How much do the electrons of W⁹⁺ repel?

The tungsten ion W⁹⁺ has 65 electrons and a fixed nucleus, with H = Σᵢ(−½∇ᵢ² − 74/rᵢ) + W (continuum, nonrelativistic, atomic units), where W sums 1/rᵢⱼ over 2080 pairs. Bound ⟨W⟩ and ⟨Σ1/rᵢ⟩ in an exact ground state, of energy E.

Bounds are rounded outwards (lower ones down, upper ones up). The gap and percentages come from the printed numbers.

The Hartree–Fock determinant [Kr] 4d¹⁰ 4f¹⁴ 5s² 5p³ ⁴S° gives E ≤ −15265. So for any number t, a lower bound L on H + tW gives, in the ground state, t⟨W⟩ ≥ L − E ≥ L + 15265. Smearing the 65 electrons to Gaussians of width s lowers their repulsion, and their difference from a screening charge (charges q shaped like exp(−r²/a²)) has a positive Coulomb energy. Dropping that square gives Onsager's inequality W ≥ Σᵢu(rᵢ) − D, with u(r) = maxₛ[Σq erf(r/√(a² + s²))/r − 1/(√(2π)s)] and D = ΣΣqq′/√(π(a² + a′²)). That leaves independent electrons, whose lowest levels we add up. At t = 0, (q, a) = (2.2, 0.022), (8.4, 0.071), (18.9, 0.19), (34.3, 0.51) gives D ≤ 5705.85 (the unrounded sum of self-energies near 87.8, 396, 750, 920 and cross terms near 281, 245, 167, 883, 631, 1344). At a few radii, with one term for each Gaussian and the smeared electron's self-energy last, adding the terms as rounded:

r | best s | u(r) | screened charge 74 − ru
0.01 | 0.014 | 91 + 130 + 112 + 76 − 28 = 381 | 70.2
0.03 | 0.019 | 63 + 122 + 111 + 76 − 21 = 351 | 63.5
0.1 | 0.039 | 22.0 + 77.2 + 100.9 + 74.7 − 10.2 = 264.6 | 47.5
0.3 | 0.092 | 7.3 + 28.0 + 60.2 + 67.1 − 4.3 = 158.3 | 26.5
1 | 0.32 | 2.20 + 8.40 + 18.90 + 33.65 − 1.25 = 61.90 | 12.1
3 | 1.3 | 0.73 + 2.80 + 6.29 + 11.41 − 0.31 = 20.92 | 11.2

Lower bounds on the filled levels of −½∇² − 74/r + u are 1s² −2373.10, 2s² −399.30, 2p⁶ −384.61, 3s² −97.02, 3p⁶ −89.92, 3d¹⁰ −76.32, 4s² −24.87, 4p⁶ −21.80, 4d¹⁰ −16.08, 4f¹⁴ −8.45, 5s² −8.42, 5p³ −7.40, so E ≥ −9847.90 − 5705.85 ≥ −15554. That gap, 289 or 1.9% of the upper bound's size, gets divided by t, so t can't be small, while a large t distorts the atom.

The ground state's kinetic energy is |E| (virial theorem), so rescaling it gives the sharper 2|E| − t⟨W⟩ ≤ 2√(|E||L|). As |E| − √(|E||L|) grows with |E| here, 15265 may stand for |E|. The table shows both versions.

t | L | ⟨W⟩, plain | ⟨W⟩, rescaled
−1 | −22452 | ≤ 7187 | ≤ 6496
−0.95 | −22040 | ≤ 7132 | ≤ 6479
−0.7 | −20077 | ≤ 6875 | ≤ 6405
−0.5 | −18634 | ≤ 6738 | ≤ 6403
−0.3 | −17308 | ≤ 6810 | ≤ 6597
−0.2 | −16691 | ≤ 7130 | ≤ 6971
−0.1 | −16106 | ≤ 8410 | ≤ 8298
0.07 | −15191 | ≥ 1057 | ≥ 1058
0.15 | −14802 | ≥ 3086 | ≥ 3110
0.2 | −14576 | ≥ 3445 | ≥ 3484
0.3 | −14166 | ≥ 3663 | ≥ 3731
0.5 | −13477 | ≥ 3576 | ≥ 3687
0.7 | −12906 | ≥ 3370 | ≥ 3511

At t = −0.5, with u and D multiplied by 0.5, (q, a) = (2.3, 0.022), (8.7, 0.07), (22.2, 0.18), (31.5, 0.37) gives 0.5D ≤ 3701.42 (the unrounded sum of self-energies near 48.0, 216, 546, 535 and cross terms near 154, 159, 110, 564, 411, 959) and, per electron, the lower bounds 1s² −2527.40, 2s² −517.46, 2p⁶ −509.13, 3s² −181.75, 3p⁶ −177.18, 3d¹⁰ −168.46, 4s² −84.71, 4p⁶ −82.28, 4d¹⁰ −77.67, 4f¹⁴ −71.27, 5s² −48.62, 5p³ −47.36, so H + tW ≥ −14932.58 − 3701.42 ≥ −18634. Hence ⟨W⟩ ≤ 2(15265 − √(15265 × 18634))/(−0.5) ≤ 6403.

At t = 0.3, with u and D multiplied by 1.3, (q, a) = (4.2, 0.031), (16, 0.12), (22.7, 0.38), (15, 1.2) gives 1.3D ≤ 5466.88 (the unrounded sum of self-energies near 295, 1106, 703, 97.2 and cross terms near 795, 367, 77.0, 1337, 292, 397) and, per electron, the lower bounds 1s² −2316.32, 2s² −361.99, 2p⁶ −343.81, 3s² −77.67, 3p⁶ −69.47, 3d¹⁰ −53.81, 4s² −14.83, 4p⁶ −11.73, 4d¹⁰ −6.21, 5s² −1.44, 5p⁶ −0.61, 11 at the edge of the continuum −0.01, so H + tW ≥ −8698.53 − 5466.88 ≥ −14166. Hence ⟨W⟩ ≥ 2(15265 − √(15265 × 14166))/0.3 ≥ 3731.

So 3731 ≤ ⟨W⟩ ≤ 6403, around the determinant's 5495. The width is 49% of that value and 9.2 times the energy gap, and rescaling removed 13% of the plain interval. The virial theorem also gives 74⟨Σ1/rᵢ⟩ = ⟨W⟩ + 2|E|, so ⟨Σ1/rᵢ⟩ is between (3731 + 30530)/74 ≥ 462 and (6403 + 31108)/74 ≤ 507. The determinant has 2 × 73.5 + 2 × 17.2 + 6 × 17.3 + 2 × 6.6 + 6 × 6.6 + 10 × 6.5 + 2 × 2.9 + 6 × 2.8 + 10 × 2.6 + 14 × 2.2 + 2 × 1.2 + 3 × 1.1 ≈ 488, subshell by subshell. The ratio of repulsion to nuclear attraction, ⟨W⟩/(⟨W⟩ + 2|E|), lies between 0.107 and 0.174.